Moment hierarchy for a compass–Heisenberg-type model on a planar tiling (4³; 4⁴; 4⁸), K = (−1, −1, −1), J = 0.3

Spins 1/2 with Pauli matrices σ = (X, Y, Z) sit on an infinite planar tiling with the polygons (4³; 4⁴; 4⁸) around its vertices. Its 2D cell has six sites (A, B, C1 to C4), and C1(1,0) is C1 shifted by (1,0) cells. Each cell's twelve bonds form three symmetry classes:
class 1, K₁ = −1: x-bonds A–C1, A–C3; z-bonds A–C2, A–C4 (making four-arm stars)
class 2, K₂ = −1: y-bonds A–C1(1,0), A–C2(0,1), A–C3(−1,0), A–C4(0,−1) (making four-arm stars)
class 3, K₃ = −1: x-bonds B–C1, B–C3(−1,−1); z-bonds B–C2, B–C4(−1,−1) (making four-arm stars)
H = Σ K σᵞᵢσᵞⱼ + J Σ σᵢ·σⱼ counts each bond once, with J = 0.3. Here γ is the bond's own axis. Bound the ground-state energy per site, e.

Bounds and proved ranges are rounded outwards (lower ends down, upper ends up), and a tiny safety margin can shift even round values. Gaps and percentages come from the printed numbers.

Let k₁, k₂, k₃ be the means of ⟨σᵞσᵞ⟩ over each class and c₁, c₂, c₃ those of ⟨σ·σ⟩ over each class. Then e = −(2/3)k₁ − (2/3)k₂ − (2/3)k₃ + 0.2 c₁ + 0.2 c₂ + 0.2 c₃. A symmetry that permutes the bonds' axes permutes X, Y and Z with them, by a rotation that includes time reversal if the permutation is odd. One bond is diagonal in Bell states, with levels 0.1, 1.3, −0.7, −0.7. Term by term, e ≥ −2 × 0.7 = −1.4000.

Any state bounds e from above. These repeat a unit along the given cell vectors, perhaps with commuting or disjoint gates on top, so that interval arithmetic can evaluate them on the infinite lattice.
optimized unit | repeated by | e ≤
twelve unentangled spins | (1,1) (1,−1) | −0.8695
twelve spins with 24 commuting gates exp(−iθSᶻSᶻ), one a bond, in local axes | (1,1) (1,−1) | −0.9043
one 16-site and one 8-site cluster | (2,0) (0,2) | −0.9003
one 12-site cluster joined by three 4-site gates | (1,1) (1,−1) | −0.9073

The matrix ⟨P†Q⟩ over any list of operators is positive semidefinite in every state. A ground state averaged over symmetries keeps its energy, so entries can be equated under translations and 4 point operations, and many vanish or coincide by spin symmetries and time reversal. Optimizing over the remaining entries, or moments, is a semidefinite program, whose dual certificate is verified in interval arithmetic. Lists are centred on A, B and C1, with 1 included, and reach is the sum of an operator's sites' distances from the centre, in bonds. For example, with A, C1, C2, C1(1,0) as sites 0 to 3, the matrix's real part includes
P \ Q | X₀ | X₁ | X₂ | iZ₀Y₂ | iZ₀Y₃
X₀ | 1 | k₁ | ⟨X₀X₂⟩ | ⟨Y₀Y₂⟩ | k₂
X₁ | k₁ | 1 | ⟨X₁X₂⟩ | 0 | 0
X₂ | ⟨X₀X₂⟩ | ⟨X₁X₂⟩ | 1 | −k₁ | 0
iZ₀Y₂ | ⟨Y₀Y₂⟩ | 0 | −k₁ | 1 | ⟨Y₂Y₃⟩
iZ₀Y₃ | k₂ | 0 | 0 | ⟨Y₂Y₃⟩ | 1

rung | operators added (how many at each centre) | moments | e ≥ | relative gap to −0.9073 | seconds
1 | X, Y, Z to reach 1 (27+15+12); H's own bond strings to reach 1 (24+12+9) | 45 | −0.9895 | 9.1% | <0.1
2 | X, Y, Z to reach 4 (171+135+180); H's own bond strings to reach 3 (72+36+60) | 1337 | −0.9886 | 9.0% | 1
3 | other Pauli strings on bonds to reach 1 (48+24+18) | 1337 | −0.9456 | 4.2% | 1
4 | X, Y, Z to reach 8 (627+591+660); other Pauli strings on bonds to reach 3 (144+72+120) | 3936 | −0.9424 | 3.9% | 50

Starting from rung 3's −0.9456, each group of operators is either dropped or extended by one shell, and the extensions' gains were used to choose rung 4:
operators | e ≥ if dropped | next reach (how many) | moments | e ≥ if extended
X, Y, Z | −0.9886 | 5 (291+255+240) | 1643 | −0.9438
H's own bond strings | −0.9456 | 5 (168+108+135) | 2837 | −0.9456
other Pauli strings on bonds | −0.9886 | 3 (144+72+120) | 2336 | −0.9437

Rung 4 raises the −1.4000 found by hand to −0.9424, with a separate certificate that isn't printed. So −0.9424 ≤ e ≤ −0.9073, which is 0.0378 to 0.0729 below the unentangled state's −0.8695. Diagonalizing 12 sites with periods (1,1) (1,−1) gives an uncertified −0.9189. Minimizing and maximizing a mean under rung 3 and e ≤ −0.9073 bounds it too.
symmetry-averaged mean | rung 4, uncertified | best trial state | proved range
k₁ | 0.322 | 0.079 | 0.022 to 0.617
k₂ | 0.704 | 0.953 | 0.284 to 0.984
k₃ | 0.501 | 0.227 | not run
c₁ | −0.281 | −0.803 | not run
c₂ | 0.537 | 0.945 | not run
c₃ | 0.121 | −0.483 | −0.775 to 0.656

At other values of J, rung 3 and a state with commuting gates, its repeating unit and angles chosen afresh for each row, give these bounds, beside some of the rung's uncertified means:
J | e ≥ | e ≤ | relative gap | c₁ | c₂ | c₃
−0.3 | −1.6062 | −1.4932 | 7.6% | 0.88 | 0.88 | 0.83
−0.1 | −1.2764 | −1.1676 | 9.3% | 0.77 | 0.78 | 0.74
0.1 | −1.0500 | −0.9565 | 9.8% | 0.16 | 0.36 | 0.56
0.5 | −1.0001 | −0.9999 | 0.020% | −1.00 | 1.00 | −1.00
0.7 | −1.2054 | −1.1624 | 3.7% | −1.16 | 0.12 | −1.31
1.1 | −2.1629 | −1.9800 | 9.2% | −1.27 | −1.24 | −1.50